Coupled CH₃ and CD₃ tops in 4,5-dimethyloxazole

In 4,5-dimethyloxazole (SMILES Cc1ncoc1C), top 1 is a CH₃ on C and top 2 a CD₃ on C, with top 2 nearer to the O atom. Let φᵢ be top i's angle from the potential's minimum, right-handed about the bond that points out to it. With pᵢ = −i∂/∂φᵢ, yᵢ = 1 − cos 3φᵢ and sᵢ = sin 3φᵢ, the model on the torus is, in cm⁻¹,

H = 5.38p₁² + 2.76p₂² + 0.02p₁p₂ + 135y₁ + 165y₂ − 7y₁y₂ + 19s₁s₂.

The potential was fitted to MP2/def2-TZVP energies of relaxed structures (rms error 5 cm⁻¹), and the kinetic terms come from the moments of inertia; the rounded numbers define H. Each pᵢ is conserved modulo 3. Let E(σ₁,σ₂) be the lowest level with pᵢ ≡ σᵢ, and bound E(0,0), E(1,0), E(0,1), E(1,1) and E(1,−1) well enough to order them. All claims are about this model, not about experiment.

Bounds, including derived ones and the separated tops' levels, are rounded outwards (lower ones down, upper ones up), unless marked ≈. The percentage comes from the printed numbers.

First separate the tops, using 0.02p₁p₂ ≥ −0.01(p₁² + p₂²), −7y₁y₂ ≥ −3.5(y₁² + y₂²) and 19s₁s₂ ≥ −9.5(s₁² + s₂²), with y² = 2y − s². Then H ≥ h₁ + h₂, with h₁ = 5.37p₁² + 128y₁ − 6s₁² and h₂ = 2.75p₂² + 158y₂ − 6s₂². Plane waves with a bounded tail give their two lowest levels from below: h₁ has 50.47 and 146.67 for σ = 0, and 50.547 and 144.824 for σ = ±1; h₂ has 41.243 and 120.898 for σ = 0, and 41.243 and 120.876 for σ = ±1. The sum of the two tops' lowest levels bounds a sector's lowest level. The smaller sum with one top excited, β, bounds its next level.

sector | separable bound | β
(0,0) | 91.713 | 171.368
(1,0) | 91.79 | 171.445
(0,1) | 91.713 | 171.346
(1,1) | 91.79 | 171.423
(1,−1) | 91.79 | 171.423

Against the upper bound E(0,0) ≤ 97.2351621 found below, this is 5.52 too low (5.7% of E(0,0), in 400 ms), whereas the product state closest to the last Ritz vector below gives E(0,0) ≤ 97.36, 0.12 higher. Switching on one coupling at a time (uncertified), 0.02p₁p₂ moves the level by −7.6×10⁻⁵ and leaves a slack of 0.12; −7y₁y₂ moves the level by −0.21 and leaves a slack of 0.42; 19s₁s₂ moves the level by −0.13 and leaves a slack of 4.9.

In waves with pᵢ = σᵢ + 3kᵢ, the diagonal is the kinetic energy plus 293, and the elements for a step in (p₁, p₂) are −64 for ±(3, 0), −79 for ±(0, 3), −6.5 for ±(3, 3) and 3 for ±(3, −3). Keep |kᵢ| ≤ M. The Ritz vector's mean and variance, evaluated exactly, go into Temple's inequality with β. In the table it first beats the separable bound at M = 3, where it is 97.2988 − 32.008/(171.368 − 97.2988) ≈ 96.867 for E(0,0). Differences between sectors are taken before the levels' bounds are rounded.

M | E(0,0) | E(1,0) − E(0,0) | E(0,1) − E(0,0) | E(1,1) − E(1,−1) | time
1 | [29, 121] | [−96, 93] | [−94, 93] | [−103, 103] | 8 ms
2 | [91.2, 99.0] | [−9, 8] | [−9, 9] | [−10, 10] | 20 ms
3 | [96.86, 97.30] | [−0.41, 0.50] | [−0.7, 0.5] | [−0.7, 0.7] | 30 ms
4 | [97.225, 97.237] | [0.050, 0.073] | [−0.020, 0.013] | [−0.022, 0.022] | 60 ms
5 | [97.23503, 97.23518] | [0.06161, 0.06190] | [0.00007, 0.00055] | [−0.00034, 0.00034] | 70 ms
6 | [97.2351611, 97.2351621] | [0.061752, 0.061754] | [0.0003854, 0.0003891] | [−2.7×10⁻⁶, 2.7×10⁻⁶] | 100 ms
7 | [97.2351620, 97.2351621] | [0.061753, 0.061754] | [0.00038801, 0.00038803] | [−1.6×10⁻⁸, 0.8×10⁻⁸] | 100 ms
8 | [97.2351620, 97.2351621] | [0.061753, 0.061754] | [0.00038802, 0.00038803] | [−4.222×10⁻⁹, −4.158×10⁻⁹] | 200 ms
9 | [97.2351620, 97.2351621] | [0.061753, 0.061754] | [0.00038802, 0.00038803] | [−4.1904×10⁻⁹, −4.1902×10⁻⁹] | 300 ms

The sign of E(1,0) − E(0,0) is fixed at M = 4, the sign of E(0,1) − E(0,0) is fixed at M = 5 and the sign of E(1,1) − E(1,−1) is fixed at M = 8. The last row's bounds also put E(1,0) − E(0,1) in [0.061365, 0.061366] and E(1,1) − E(1,0) in [0.00038779, 0.00038780], so the order in 4,5-dimethyloxazole is E(0,0) < E(0,1) < E(1,0) < E(1,1) < E(1,−1). The splitting E(1,0) − E(0,0) is 1.8513 to 1.8514 GHz. For independent tops the splittings would add; here the mean of E(1,±1) departs from that by an amount in [−2.32×10⁻⁷, −2.31×10⁻⁷]. Alone, and uncertified, 0.02p₁p₂ would make E(1,1) − E(1,−1) equal to 2.1×10⁻⁸, and 19s₁s₂ to −6.5×10⁻¹⁰.

Gaps and ratios use the printed bounds unless stated. Intermediate decimals and uncertified values are each rounded from full precision. The conclusions use the row M = 9.